Sums of squares for a spin-½ chain with XIZ, ZIX and XX terms

Each site n ∈ ℤ has a spin ½, with Pauli matrices Xₙ, Yₙ, Zₙ, and

H = Σₙ [XₙZₙ₊₂ + ZₙXₙ₊₂ − XₙXₙ₊₁].

Bound the ground-state energy per site, e, by writing H as a constant plus squares.

Bounds are rounded outwards (lower ones down, upper ones up). Gaps come from the printed numbers.

Term by term, e ≥ −3. Anticommuting terms do better, with a term shared among its translates where that helps: (0.5X₁Z₃ + 0.5X₃Z₅)² = 0.5 and (Z₁X₃ − X₁X₂)² = 2, so e ≥ −√0.5 − √2 ≥ −2.122.

A square A†A has a nonnegative mean, and a Pauli string's lies in [−1, 1]. Write ≃ for equality once summed over translates.
A = 10 + 2iY₁ − 4iY₃ − 2X₃X₄ + 11X₁Z₃ + 5Y₁Y₃ + 5X₃Z₅ has A†A = 295 − 40X₃X₄ − 16Z₃X₄ − 20X₄Z₅ − 88X₁X₃ + 220X₁Z₃ + 84Y₁Y₃ + 110Z₁X₃ − 44Z₁Z₃ + 100X₃Z₅ + 40Z₃Z₅ ≃ 295 − 40X₁X₂ − 20X₁Z₂ − 16Z₁X₂ − 88X₁X₃ + 320X₁Z₃ + 84Y₁Y₃ + 110Z₁X₃ − 4Z₁Z₃.
B = 8 + iY₃ − 4X₂X₃ − 3X₃X₄ − 2Y₁Y₃ + 5Z₃X₅ has B†B = 119 − 64X₂X₃ + 8X₂Z₃ − 48X₃X₄ + 6Z₃X₄ − 32Y₁Y₃ + 24X₂X₄ + 10X₃X₅ + 80Z₃X₅ ≃ 119 − 112X₁X₂ + 8X₁Z₂ + 6Z₁X₂ + 34X₁X₃ − 32Y₁Y₃ + 80Z₁X₃.
The summand of H is then ≃ 0.00303 A†A + 0.0078 B†B − 1.82205 − 0.0052 X₁X₂ − 0.0018 X₁Z₂ + 0.00168 Z₁X₂ + 0.00144 X₁X₃ + 0.0304 X₁Z₃ − 0.00492 Y₁Y₃ + 0.0427 Z₁X₃ + 0.01212 Z₁Z₃, so e ≥ −1.92231, after subtracting the sizes of the leftover strings.

A better choice:
C = 5 − iY₁ + iY₂ − 2X₂X₃ + X₁Z₃ + Y₁Y₃ + 3Z₁X₃ + 2Z₃X₅ has C†C = 46 − 2Y₁Y₂ − 12Z₁X₂ − 20X₂X₃ + 4Z₂X₃ − 6X₁X₃ + 16X₁Z₃ + 16Y₁Y₃ + 32Z₁X₃ + 2Z₁Z₃ + 20Z₃X₅ + 4X₁X₅ ≃ 46 − 20X₁X₂ − 2Y₁Y₂ − 8Z₁X₂ − 6X₁X₃ + 16X₁Z₃ + 16Y₁Y₃ + 52Z₁X₃ + 2Z₁Z₃ + 4X₁X₅.
D = 8 + 2iY₁ − 3iY₃ − 2X₃X₄ + 9X₁Z₃ + 3Y₁Y₃ + 5X₃Z₅ − Z₃X₅ has D†D = 197 − 32X₃X₄ − 12Z₃X₄ − 20X₄Z₅ − 54X₁X₃ + 144X₁Z₃ + 36Y₁Y₃ + 54Z₁X₃ − 36Z₁Z₃ + 6X₃X₅ + 80X₃Z₅ − 10Y₃Y₅ − 16Z₃X₅ + 30Z₃Z₅ − 18X₁X₅ ≃ 197 − 32X₁X₂ − 20X₁Z₂ − 12Z₁X₂ − 48X₁X₃ + 224X₁Z₃ + 26Y₁Y₃ + 38Z₁X₃ − 6Z₁Z₃ − 18X₁X₅.
E = 9 + 2iY₂ + iY₃ − 5X₂X₃ − 4X₃X₄ + X₁Z₃ − 3Y₁Y₃ + 5Z₃X₅ has E†E = 162 − 90X₂X₃ + 10X₂Z₃ + 4Y₂Y₃ + 20Z₂X₃ − 72X₃X₄ + 8Z₃X₄ + 2X₁X₃ + 18X₁Z₃ − 54Y₁Y₃ − 6Z₁X₃ + 40X₂X₄ + 10X₃X₅ + 90Z₃X₅ + 10X₁X₅ ≃ 162 − 162X₁X₂ + 10X₁Z₂ + 4Y₁Y₂ + 28Z₁X₂ + 52X₁X₃ + 18X₁Z₃ − 54Y₁Y₃ + 84Z₁X₃ + 10X₁X₅.
The summand of H is then ≃ 0.0098 C†C + 0.00342 D†D + 0.00429 E†E − 1.81952 + 0.00042 X₁X₂ + 0.0255 X₁Z₂ + 0.00244 Y₁Y₂ − 0.00068 Z₁X₂ − 0.00012 X₁X₃ − 0.0001 X₁Z₃ − 0.01406 Y₁Y₃ + 0.00008 Z₁X₃ + 0.00092 Z₁Z₃ − 0.02054 X₁X₅, so e ≥ −1.88438, after subtracting the sizes of the leftover strings.

Matrix-product states of bond dimension χ give e ≤ −1.670 (χ = 2) and −1.721 (χ = 4 to 32). From its unrounded means, the best has ⟨C†C⟩ = 2.35, ⟨D†D⟩ = 13 and ⟨E†E⟩ = 13. With their weights these contribute 0.023 + 0.044 + 0.056 = 0.123 to its excess of about 0.163 over −1.88438, and the leftover strings the rest. The best product state found has −1.618, which puts the correlation energy at about 0.103. Gaps to −1.721 below are fractions of that.

A semidefinite program finds the best squares built from all strings, of limited length, in a window of sites, with leftover terms of H bounded by their size:

most factors | most sites spanned | window | strings | e ≥ | gap | time
1 | 1 | 4 | 13 | −2.581 | 835% | 0.01 s
1 | 1 | 12 | 37 | −2.581 | 835% | 0.02 s
2 | 2 | 4 | 40 | −2.136 | 403% | 0.01 s
2 | 2 | 10 | 112 | −2.091 | 359% | 0.09 s
2 | 3 | 6 | 100 | −1.781 | 58% | 0.07 s
3 | 3 | 4 | 112 | −2.136 | 403% | 0.04 s
3 | 3 | 6 | 208 | −1.757 | 35% | 0.4 s
2 | 3 | 10 | 184 | −1.757 | 35% | 0.7 s
3 | 3 | 8 | 304 | −1.743 | 21% | 3 s
3 | 4 | 6 | 397 | −1.743 | 21% | 3 s

So −1.743 ≤ e ≤ −1.721. The lower bound comes from the row (3, 3, 8), by a separate certificate that is not printed.

uncertified mean | best row's optimum | trial state
XₙZₙ₊₂ | −0.579 | −0.546
ZₙXₙ₊₂ | −0.579 | −0.546
XₙXₙ₊₁ | 0.585 | 0.629
XₙZₙ₊₁ | −0.383 | −0.401
YₙYₙ₊₁ | −0.058 | −0.050
ZₙXₙ₊₁ | −0.383 | −0.401
XₙXₙ₊₂ | 0.499 | 0.561
YₙYₙ₊₂ | 0.262 | 0.208
ZₙZₙ₊₂ | 0.117 | 0.160